The one-dimensional soft-Coulomb model of [He–H–H]²⁺

Two electrons on a continuous line repel by w(r) = 1/√(r² + 1), in atomic units. Fixed nuclei of charges 2, 1 and 1 at x = −3, 1 and 3 attract each with v(x) = −2/√((x + 3)² + 1) − 1/√((x − 1)² + 1) − 1/√((x − 3)² + 1). E is the lowest triplet. Nuclear repulsion is not included.

Bounds, including those on v, orbital energies and Onsager's cost, are rounded outwards (lower ones down, upper ones up). Gaps come from the printed numbers.

Cutting the line at ±9 with Neumann conditions can only lower E, and v ≥ −0.512 outside. With one or two electrons out there, their repulsion dropped and the rest bounded as below, the energy is at least −1.918 − 0.512 = −2.430 or −2 × 0.512 = −1.024. So a lower bound for |x| < 9 holds on the whole line, up to −2.430.

At the nuclei, v(−3) = −2 − 1/√17 − 1/√37 = −2.407, v(1) = −2/√17 − 1 − 1/√5 = −1.932 and v(3) = −2/√37 − 1/√5 − 1 = −1.776. Inside the cuts, orbitals 1 to 4 have energies of at least −1.918, −1.688, −1.337, −1.089. Dropping w gives E ≥ −1.918 − 1.688 = −3.606.

Onsager: w is positive definite, so the two electrons with countercharges 0.8, 0.6 and 0.4 at −3, 1 and 3 have energy ≥ 0, self-terms included. In place of their repulsion, v becomes −1.2/√((x + 3)² + 1) − 0.4/√((x − 1)² + 1) − 0.6/√((x − 3)² + 1), at a cost of ½(2 + 0.8² + 0.6² + 0.4²)w(0) + 0.24w(2) + 0.48w(4) + 0.32w(6) ≤ 1.857. The new levels inside the cuts give E ≥ −1.041 − 0.833 − 1.857 = −3.731, worse than dropping w.

A preliminary trial state gives E ≤ −3.36. Bazley's inequality w ≥ P[P(w + c)⁻¹P]⁻¹P − c holds for any projection P and shift c > 0. If P keeps the orbital products with energy under the cutoff −3.36 + c, all others stay at or above −3.36, and a finite matrix gives the bound. For the orbitals (1,2) alone, ⟨w⟩ ≈ 0.285 − 0.030 ≈ 0.255 would become 1/1.8502 − 0.3 ≈ 0.240 at c = 0.3. The cutoff −3.06 keeps (1,2) and (1,3), where 1/(w + 0.3) ≈ [[1.850, −0.187], [−0.187, 1.685]]. From unrounded entries and orbital energies, H becomes [[−3.3579, 0.0606], [0.0606, −2.9540]], which gives −3.367. The final trial state's main configurations in the first eight orbitals have these uncertified weights.
orbitals | energy | in that matrix's lowest state | in the final trial state
(1,2) | −1.918 − 1.688 = −3.606 | 0.9789 | 0.9695
(1,3) | −1.918 − 1.337 = −3.255 | 0.0211 | 0.0221
(2,3) | −1.688 − 1.337 = −3.025 | left out | 0.0059
(1,4) | −1.918 − 1.089 = −3.007 | left out | 0.0011
(2,4) | −1.688 − 1.089 = −2.777 | left out | 0.0010
all others | – | under 0.0005 | 0.0004

Rayleigh–Ritz with walls at ±9 gives upper bounds, and gaps are relative to w's effect, 0.240.
c | cutoff | Neumann states | lower | upper | gap | time
0.3 | −3.06 | 2 | −3.3668 | −3.3592 | 3.2% | 30 ms
0.7 | −2.66 | 6 | −3.36571 | −3.36523 | 0.20% | 30 ms
1.5 | −1.86 | 20 | −3.365584 | −3.365529 | 0.023% | 20 ms
3 | −0.36 | 56 | −3.3655694 | −3.3655603 | 0.0038% | 30 ms
So −3.3655694 ≤ E ≤ −3.3655603. The trial state has ⟨w⟩ ≈ 0.226 and largest natural occupations 1.000, 1.000, under 0.001, under 0.001, with 0.99, 0.58 and 0.43 electrons nearest to x = −3, 1 and 3.

Moving the three nuclei gives:
spacings | nuclear repulsion | that plus E
3, 1 | w(1) + 2w(3) + 2w(4) = 1.8246 | [−1.92795, −1.92794]
3.5, 1.5 | w(1.5) + 2w(3.5) + 2w(5) = 1.4964 | [−2.04959, −2.04958]
4, 2 | w(2) + 2w(4) + 2w(6) = 1.26108282 | [−2.1044866, −2.1044774]
4.5, 2.5 | w(2.5) + 2w(4.5) + 2w(7) = 1.0881 | [−2.12304, −2.12303]
5.5, 3.5 | w(3.5) + 2w(5.5) + 2w(9) = 0.8534 | [−2.11751, −2.11750]
So along this path the total has a local minimum between (4, 2) and (5.5, 3.5).